An electron on a dipole of charges ±1 at a separation of 8, lowest π state: a lower bound from the local energy, built term by term

An electron moves around two fixed point charges on the z axis: A, of charge 1, at z = −4, and B, of charge −1, at z = 4. Its distances are a from A and b from B. E is the lowest level with angular momentum 1 about the z axis. In atomic units, without the constant Coulomb energy between A and B,
  H = −∇²/2 + V, with V = 1/b − 1/a.
A large variational calculation gives E ≈ −0.0214456 (computed), and the continuum for this symmetry starts at 0. The task is to prove a lower bound without a basis set.

The configurations are |a − b| ≤ 8 ≤ a + b. Let c = (a² + b² − 64)/(2ab), the cosine of the angle between the directions to A and B. The lowest state is unique and has no nodes beyond those that its symmetry forces, so it is χ times a function of a and b, where χ = x + iy. As ∇²χ = 0, ∇²(χf) = χΔf, where Δf = ∇²f + 2∇χ·∇f/χ. Then
  |∇a|² = 1, |∇b|² = 1, ∇a·∇b = c, Δa = 4/a, Δb = 4/b.

The local energy of φ = χ exp(−S) is
  W = Hφ/φ = V + ΔS/2 − |∇S|²/2.
For any state ψ of this form, integration by parts gives ⟨ψ|H − W|ψ⟩ = ∫|∇ψ − ψ∇φ/φ|²/2 ≥ 0, so E ≥ inf W (Barta's inequality). Here S must be finite inside the region. It may have cusps, but no kink across a surface, which would add a delta function to W. W is concave in the coefficients of S, so optimizing them is a convex problem with one constraint for each configuration, and only a few constraints are active. Adding a multiple of f to S changes W at the rate Δf/2 − ∇S·∇f. It can raise the best bound by at most its coefficient times the sum of these rates, weighted by the active constraints' Lagrange multipliers. Limits are for ε → 0⁺. Where W diverges, the constraint is that its leading coefficient is not negative, and the rates are those of that coefficient. The rates use the printed coefficients. Multipliers and optimized values are only computed. The multipliers add up to 1, apart from those where W diverges, and negligible ones are left out. “Proved” means that W ≥ the bound, with its denominators cleared, was verified rigorously for all configurations by Bernstein subdivision. Proved bounds are rounded down, and the gaps and their percentages come from the bounds and E as printed.

Start with S = αa + βb, for which
  W = (2α − 1)/a + (2β + 1)/b − α²/2 − β²/2 − αβc.
With β = −0.13 and α = 0.52, E ≥ −0.077 is proved, which leaves a gap of 0.056 to the computed E.
At the optimum, the active constraints are:
  (1) a = 1/ε + 8, b = 1/ε (far away, on the axis, on the side of B): W → −α²/2 − αβ − β²/2, multiplier 0.71
  (2) a = 1.25, b = 6.75 (between A and B, on the side of A): W = −α²/2 + αβ − β²/2 + 8α/5 + 8β/27 − 88/135, multiplier 0.29
Constraint (2) lies on a = 4 + 0.5ℓ, b = 4 − 0.5ℓ for some ℓ, where
  W = −(α − β)²/2 + 2(2α − 1)/(8 + ℓ) + 2(2β + 1)/(8 − ℓ).

Each new term comes from a scan of simple ones, with constants sized from the variational wave function. Every candidate in turn is added, with all the coefficients roughly optimized, and one is picked by how much of the gap it closes, with a penalty for a long Δf. The other candidates shown are sampled afterwards, favouring those that gain, but leaving out any that beat it or nearly tie. Pairs of the candidates shown are tried too, though some may be skipped. A pair is kept only if it looks clearly better than those tried that include the term picked and have no tiny coefficient. The search also tries dropping a term that it added earlier, or changing any constant in it. These tries are reported only when they are adopted.

Round 1. About 60 candidates are tried for a term γf, including these:
  f = a/(5 + b), Δf = 4/(a(5 + b)) − 4a/(b(5 + b)²) − 2c/(5 + b)² + 2a/(5 + b)³.
  f = ln(50 + b²), Δf = 10/(50 + b²) − 4b²/(50 + b²)².
  f = ln(5 + b), Δf = 4/(b(5 + b)) − 1/(5 + b)².
  f = ln(30 + ab), Δf = −3(640 − 50a² − 50b² − a³b − ab³)/(ab(30 + ab)²).
  f = a/(10 + b), Δf = 4/(a(10 + b)) − 4a/(b(10 + b)²) − 2c/(10 + b)² + 2a/(10 + b)³.
  f = a/(a + b), Δf = 4/(a(a + b)) − 2(3 + c)/(a + b)² − 4a/(b(a + b)²) + 4a(1 + c)/(a + b)³.
With all the coefficients optimized again:
  f | rates at (1), (2) | weighted sum | best γ | bound
  a/(5 + b) | 0, 0.080 | 0.023 | 1.3 | −0.048
  ln(50 + b²) | 0, 0.13 | 0.038 | 2.8 | −0.033
  ln(5 + b) | 0, 0.077 | 0.022 | 3.4 | −0.030
  ln(30 + ab) | 0, 0.16 | 0.046 | 0.85 | −0.041
  a/(10 + b) | 0, 0.056 | 0.016 | 3.8 | −0.023
  a/(a + b) | 0, 0.082 | 0.024 | 1.9 | −0.045
Keep a/(10 + b), so that S = αa + βb + γa/(10 + b).
With γ = 3.8, β = −0.073 and α = 0.2895, E ≥ −0.02344 is proved, which leaves a gap of 0.0020.
At the optimum, the active constraints are:
  (1) a = 4, b = 11.3 (on the side of A): multiplier 0.63
  (2) a = 1/ε, b = 1/ε + 8 (far away, on the axis, on the side of A): W → −α²/2 − αβ − β²/2, multiplier 0.26
  (3) a = 3.85, b = 4.15 (between A and B, on the side of A): multiplier 0.11

Round 2. About 55 candidates are tried for a term δf, including these:
  f = a²/(50 + a²), Δf = 10/(50 + a²) − 18a²/(50 + a²)² + 8a⁴/(50 + a²)³.
  f = ln(20 + a), Δf = 4/(a(20 + a)) − 1/(20 + a)².
  f = (a − b)⁴, Δf = 16(a − b)³/a − 16(a − b)³/b + 24(1 − c)(a − b)².
  f = ln(50 + b²).
  f = a²/(200 + a²), Δf = 10/(200 + a²) − 18a²/(200 + a²)² + 8a⁴/(200 + a²)³.
  f = b/(20 + a), Δf = 4/(b(20 + a)) − 4b/(a(20 + a)²) − 2c/(20 + a)² + 2b/(20 + a)³.
The rates are left out, because not all their weighted sums are reliable.
With all the coefficients optimized again:
  f | best δ | bound
  a²/(50 + a²) | 0.016 | −0.02333
  ln(20 + a) | 0.22 | −0.02321
  (a − b)⁴ | −0.00000097 | −0.02331
  ln(50 + b²) | 0.15 | −0.02298
  a²/(200 + a²) | 0.096 | −0.02315
  b/(20 + a) | 1.3 | −0.02274
Keep b/(20 + a), so that S = αa + βb + γa/(10 + b) + δb/(20 + a).
With δ = 1.3, γ = 3.2, β = −0.135 and α = 0.3483, E ≥ −0.02277 is proved, which leaves a gap of 0.0013.
At the optimum, the active constraints are:
  (1) a = 5, b = 10.1 (on the side of A): multiplier 0.91
  (2) a = 1/ε, b = 1/ε + 8 (far away, on the axis, on the side of A): W → −α²/2 − αβ − β²/2, multiplier 0.09
  (3) a = ε, b = 8 + ε (at A): εW → 2α + γ/9 − δ/25 − 1, multiplier 0.014

Round 3. About 55 candidates are tried for a term ηf, including these:
  f = ab/(300 + ab), Δf = −300(19200 − 1500a² − 64ab − 1500b² − a³b − ab³)/(ab(300 + ab)³).
  f = b²/(50 + b²), Δf = 10/(50 + b²) − 18b²/(50 + b²)² + 8b⁴/(50 + b²)³.
  f = a²/(20 + a²), Δf = 40(100 + a²)/(20 + a²)³.
  f = b²/(500 + b²), Δf = 10/(500 + b²) − 18b²/(500 + b²)² + 8b⁴/(500 + b²)³.
  f = ln(50 + a + b), Δf = 4/(a(50 + a + b)) + 4/(b(50 + a + b)) − 2(1 + c)/(50 + a + b)².
With all the coefficients optimized again:
  f | rates at (1), (2), (3) | weighted sum | best η | bound
  ab/(300 + ab) | 0.00016, 0, 0.053 | 0.00089 | 0.21 | −0.02259
  b²/(50 + b²) | −0.0029, 0, 0 | −0.0026 | −0.036 | −0.02268
  a²/(20 + a²) | −0.013, 0, 0 | −0.012 | −0.036 | −0.02247
  b²/(500 + b²) | 0.00092, 0, 0 | 0.00084 | 0.21 | −0.02262
  ln(50 + a + b) | −0.00027, 0, 0.034 | 0.00023 | 0.69 | −0.02258
Keep a²/(20 + a²), so that S = αa + βb + γa/(10 + b) + δb/(20 + a) + ηa²/(20 + a²).
With η = −0.04, δ = 1.4, γ = 3.27, β = −0.1398 and α = 0.352, E ≥ −0.02252 is proved, which leaves a gap of 0.0011.
At the optimum, the active constraints are:
  (1) a = 5.6, b = 10.1 (on the side of A): multiplier 0.68
  (2) a = 1/ε, b = 1/ε + 8 (far away, on the axis, on the side of A): W → −α²/2 − αβ − β²/2, multiplier 0.16
  (3) a = 2.1, b = 10.1 (on the axis, on the side of A): multiplier 0.13
  (4) a = 4, b = 4 (between A and B, in the midplane): multiplier 0.03

Round 4. Try other constants in the term b/(20 + a), written as b/(k + a):
  k = 3: −0.02337
  k = 10: −0.02336
  k = 50: −0.02231
Keep k = 50, so that S = αa + βb + γa/(10 + b) + δb/(50 + a) + ηa²/(20 + a²).
With η = −0.09, δ = 5, γ = 3.3, β = −0.1733 and α = 0.3482, E ≥ −0.02233 is proved, which leaves a gap of 0.00088.
At the optimum, the active constraints are:
  (1) a = 7.2, b = 12.8 (on the side of A): multiplier 0.77
  (2) a = 2.4, b = 9.4 (on the side of A): multiplier 0.15
  (3) a = 2.85, b = 5.15 (between A and B, on the side of A): multiplier 0.08

Round 5. About 50 candidates are tried for a term ζf, including these:
  f = (a − b)⁶, Δf = 24(a − b)⁵/a − 24(a − b)⁵/b + 60(1 − c)(a − b)⁴.
  f = ln(100 + ab), Δf = 4a/(b(100 + ab)) + 4b/(a(100 + ab)) + 2c/(100 + ab) − a²/(100 + ab)² − b²/(100 + ab)² − 2abc/(100 + ab)².
  f = a²/(50 + a²).
  f = ab/(a + b), Δf = −4(32ab − a⁴ − a³b − ab³ − b⁴)/(ab(a + b)³).
One more from the sample is left out, because its weighted sum of rates is unreliable.
With all the coefficients optimized again:
  f | rates at (1), (2), (3) | weighted sum | best ζ | bound
  (a − b)⁶ | 4700, −19000, 2100 | 940 | no gain (meaning under about 1% of what is left to gain)
  ln(100 + ab) | −0.0098, 0.033, 0.019 | −0.0011 | −0.21 | −0.02208
  a²/(50 + a²) | −0.0107, 0.0412, 0.00975 | −0.0013 | −0.080 | −0.02224
  ab/(a + b) | −0.054, 0.22, 0.024 | −0.0067 | −0.014 | −0.02224
Keep ln(100 + ab), so that S = αa + βb + γa/(10 + b) + δb/(50 + a) + ηa²/(20 + a²) + ζ ln(100 + ab).
With ζ = −0.2, η = −0.06, δ = 5, γ = 2.86, β = −0.1729 and α = 0.3813, E ≥ −0.0221 is proved, which leaves a gap of 0.00065.

In all, S = 0.3813a − 0.1729b + 2.86a/(10 + b) + 5b/(50 + a) − 0.06a²/(20 + a²) − 0.2 ln(100 + ab)
gives E ≥ −0.0221. The gap is 1.2% of the first one, and 3.1% of the binding energy. Optimized, all the terms give −0.02208, and leaving out one that was added earlier would give:
  without a/(10 + b): −0.0245
  without b/(50 + a): −0.02297
  without a²/(20 + a²): −0.02243